Casimir bounds for Cr₁₂ as a 12-site fragment of the face-centred cubic lattice

All 12 sites are Cr³⁺ (s = 3/2). H = Σ J Sᵢ·Sⱼ over 28 bonds (model values, cm⁻¹):
J = 20 on 1–4, 1–6, 2–5, 2–7, 2–8, 2–10, 3–9, 3–11, 4–5, 4–6, 5–7, 5–8, 5–12, 6–8, 7–9, 7–10, 7–12, 8–10, 8–12, 9–11, 10–11, 10–12
J = 12 on 1–2, 1–5, 1–8, 2–3, 3–7, 3–10
Bound E₀, the lowest of its 1.7×10⁷ energies, by splitting H into solvable pieces.

Bounds are rounded outwards (lower ones down, upper ones up). Gaps, the slack and its shares come from the printed numbers.

If H is a sum of pieces, E₀ is at least the sum of their lowest eigenvalues. S(A) sums the spins on the sites A, so S(A)² = Σ s(s+1) + 2Σ Sᵢ·Sⱼ. Two such spins of sizes a and b, coupled to c (written a ⊗ b → c), have S(A)·S(B) = [c(c+1) − a(a+1) − b(b+1)]/2. Images are under the 4 symmetries generated by (4 6)(5 8)(7 10)(9 11) and (1 3)(4 9)(5 7)(6 11)(8 10).

Minimizing each bond, E₀ ≥ −6×12×(3/2)×(3/2 + 1) − 22×20×(3/2)×(3/2 + 1) = −1920. That would need S₂·S(1,3,5,7,8,10) = −6×3.75 = −22.5, below its minimum −15.

A star is a site with some of its neighbours. A linear program shares the couplings among stars:
  10 S₂·S(1,3,5,7,8,10) ≥ −10×(3/2)×(9 + 1) = −150
  10 S₅·S(1,2,4,7,8,12) ≥ −10×(3/2)×(9 + 1) = −150; likewise S₇·S(2,3,5,9,10,12), S₈·S(1,2,5,6,10,12) and S₁₀·S(2,3,7,8,11,12)
  2 S₁·S(2,4,5,6,8) ≥ −2×(3/2)×(15/2 + 1) = −25.5; likewise S₃·S(2,7,9,10,11)
  10 S₁₂·S(5,7,8,10) ≥ −10×(3/2)×(6 + 1) = −105
  10 S₄·S(1,5,6) ≥ −10×(3/2)×(9/2 + 1) = −82.5; likewise S₆·S(1,4,8), S₉·S(3,7,11) and S₁₁·S(3,9,10)
  8 S₁·S(4,6) ≥ −8×(3/2)×(3 + 1) = −48; likewise S₃·S(9,11)
Pairs in several pieces get their full J: 10 + 2 = 12 on 1–2, 1–5; 10 + 8 + 2 = 20 on 1–4; 2×10 = 20 on 2–5, 4–5, 4–6, 5–7, 5–8, 5–12 (and pairs equivalent by symmetry). So E₀ ≥ −150 − 4×150 − 2×25.5 − 105 − 4×82.5 − 2×48 = −1332. No weights do better: ⟨Sᵢ·Sⱼ⟩ = −2.25 on 1–2, 1–5, 4–5, 5–7; −3 on 1–4, 4–6, 5–8; −2.625 on 2–5, 5–12 (and images) obeys all such inequalities at this energy. But it makes S(1,2,5,8)² = 15 + 2×(−3×2.25 − 2×2.625 − 3) = −15, below its minimum 0.

Adding triangles and tetrahedra:
  6 S(1,2,5,8)² ≥ 0; likewise S(2,3,7,10)²
  10 S(1,4,6)² ≥ 10×(1/2)×(3/2) = 7.5; likewise S(3,9,11)²
  4 S(2,5,8)² ≥ 4×(1/2)×(3/2) = 3; likewise S(2,7,10)²
  10 S(5,7,12)² ≥ 10×(1/2)×(3/2) = 7.5; likewise S(8,10,12)²
  20 S₄·S₅ ≥ −20×(3/2)×(3/2 + 1) = −75; likewise S₆·S₈, S₇·S₉ and S₁₀·S₁₁
Pairs in several pieces get their full J: 12 + 8 = 20 on 2–5, 5–8 (and pairs equivalent by symmetry). Subtract the squares' s(s+1) terms, 192×3.75 = 720. So E₀ ≥ 2×7.5 + 2×3 + 2×7.5 − 4×75 − 720 = −984. Bicliques such as S(2,12)·S(5,7,8,10) gain nothing.

Any state's mean energy bounds E₀ from above. A collinear state with 2, 5, 6, 9, 10 down frustrates 1–4, 1–8, 2–5, 2–10, 3–7, 3–11, 7–12, 8–12 and gives −16×45 − 4×27 + 2×27 + 6×45 = −504. In a coupled state Sᵢ acts as gᵢS(A) (projection theorem), with g = 1 at first. Joining A to B adds the energy K times the product S(A)·S(B), where K = Σ J gᵢgⱼ over the bonds between them:
  Align S(2,12) to 3: g = 1/2.
  Align S(7,8) to 3: g = 1/2.
  S₃ with S₉, 3/2 ⊗ 3/2 → 2: product (6 − 3.75 − 3.75)/2 = −0.75, K = 20, energy −15; g scales by 1/2 and 1/2.
  S₁ with S₆, 3/2 ⊗ 3/2 → 2: product (6 − 3.75 − 3.75)/2 = −0.75, K = 20, energy −15; g scales by 1/2 and 1/2.
  S(1,6) with S₅, 2 ⊗ 3/2 → 7/2: product (15.75 − 6 − 3.75)/2 = 3, K = 12×(1/2) = 6, energy 18; g scales by (6 + 3)/15.75 = 4/7 and 3/7.
  S(3,9) with S₁₀, 2 ⊗ 3/2 → 7/2: product (15.75 − 6 − 3.75)/2 = 3, K = 12×(1/2) = 6, energy 18; g scales by (6 + 3)/15.75 = 4/7 and 3/7.
  S(1,5,6) with S₄, 7/2 ⊗ 3/2 → 2: product (6 − 15.75 − 3.75)/2 = −6.75, K = 2×20×(2/7) + 20×(3/7) = 20, energy −135; g scales by (15.75 − 6.75)/6 = 3/2 and −1/2.
  S(3,9,10) with S₁₁, 7/2 ⊗ 3/2 → 2: product (6 − 15.75 − 3.75)/2 = −6.75, K = 2×20×(2/7) + 20×(3/7) = 20, energy −135; g scales by (15.75 − 6.75)/6 = 3/2 and −1/2.
  S(1,4,5,6) with S(3,9,10,11), 2 ⊗ 2 → 4: product (20 − 6 − 6)/2 = 4, K = 0, energy 0; g scales by 1/2 and 1/2.
  S(2,12) with S(7,8), 3 ⊗ 3 → 4: product (20 − 12 − 12)/2 = −2, K = 4×20×(1/2)×(1/2) = 20, energy −40; g scales by 1/2 and 1/2.
  S(1,3,4,5,6,9,10,11) with S(2,7,8,12), 4 ⊗ 4 → 0: product (0 − 20 − 20)/2 = −20, K = 4×12×(3/14)×(1/4) + 8×20×(1/4)×(9/28) + 2×20×(3/14)×(1/4) = 123/7, energy −2460/7.
So E₀ ≤ −2×15 + 2×18 − 2×135 − 40 − 2460/7 = −4588/7, with S = 0.

method | certified E₀ | relative gap to −734.81
28 bonds | ≥ −1920.00 | 161%
+ 364 stars | ≥ −1332.00 | 81%
+ 22 triangles and tetrahedra | ≥ −984.00 | 34%
+ 70 bicliques | ≥ −984.00 | 34%
+ mixtures of S(A)², S(B)², S(A)·S(B) on pairs, ≤ 6 connected sites, stars or bicliques (0.3 s) | ≥ −802.69 | 9.2%
SDP, ⟨O†O⟩ ≥ 0 for O linear in the spins (22 moments, <0.1 s) | ≥ −986.37 | 34%
SDP, O quadratic (621 moments, 0.8 s) | ≥ −752.09 | 2.4%
collinear | ≤ −504.00 | 31%
coupled | ≤ −655.42 | 11%
matrix-product state (80 multiplets kept, S = 0, 2 s) | ≤ −734.81 | 0

Uncertified ⟨Sᵢ·Sⱼ⟩, averaged over images, in the matrix-product state (coupled state in brackets): −2.45 (−1.07) on 1–2, −1.40 (−1.34) on 1–4, 0.83 (0.21) on 1–5, −1.13 (−1.05) on 2–5, −2.64 (−1.98) on 4–5, −1.86 (−1.93) on 4–6, −1.55 (−1.61) on 5–7, −1.61 (−1.61) on 5–8, −1.27 (−1.05) on 5–12. The last split's slack, −734.81 + 984 = 249.19, divides among its pieces by how far their means in that state (from unrounded correlations) exceed their minima:
piece | mean | minimum | share with images
20 S₄·S₅ | −52.8 | −75 | 36%
6 S(1,2,5,8)² | 34 | 0 | 27%
10 S(5,7,12)² | 30.6 | 7.5 | 19%
10 S(1,4,6)² | 19.3 | 7.5 | 9%
4 S(2,5,8)² | 14 | 3 | 9%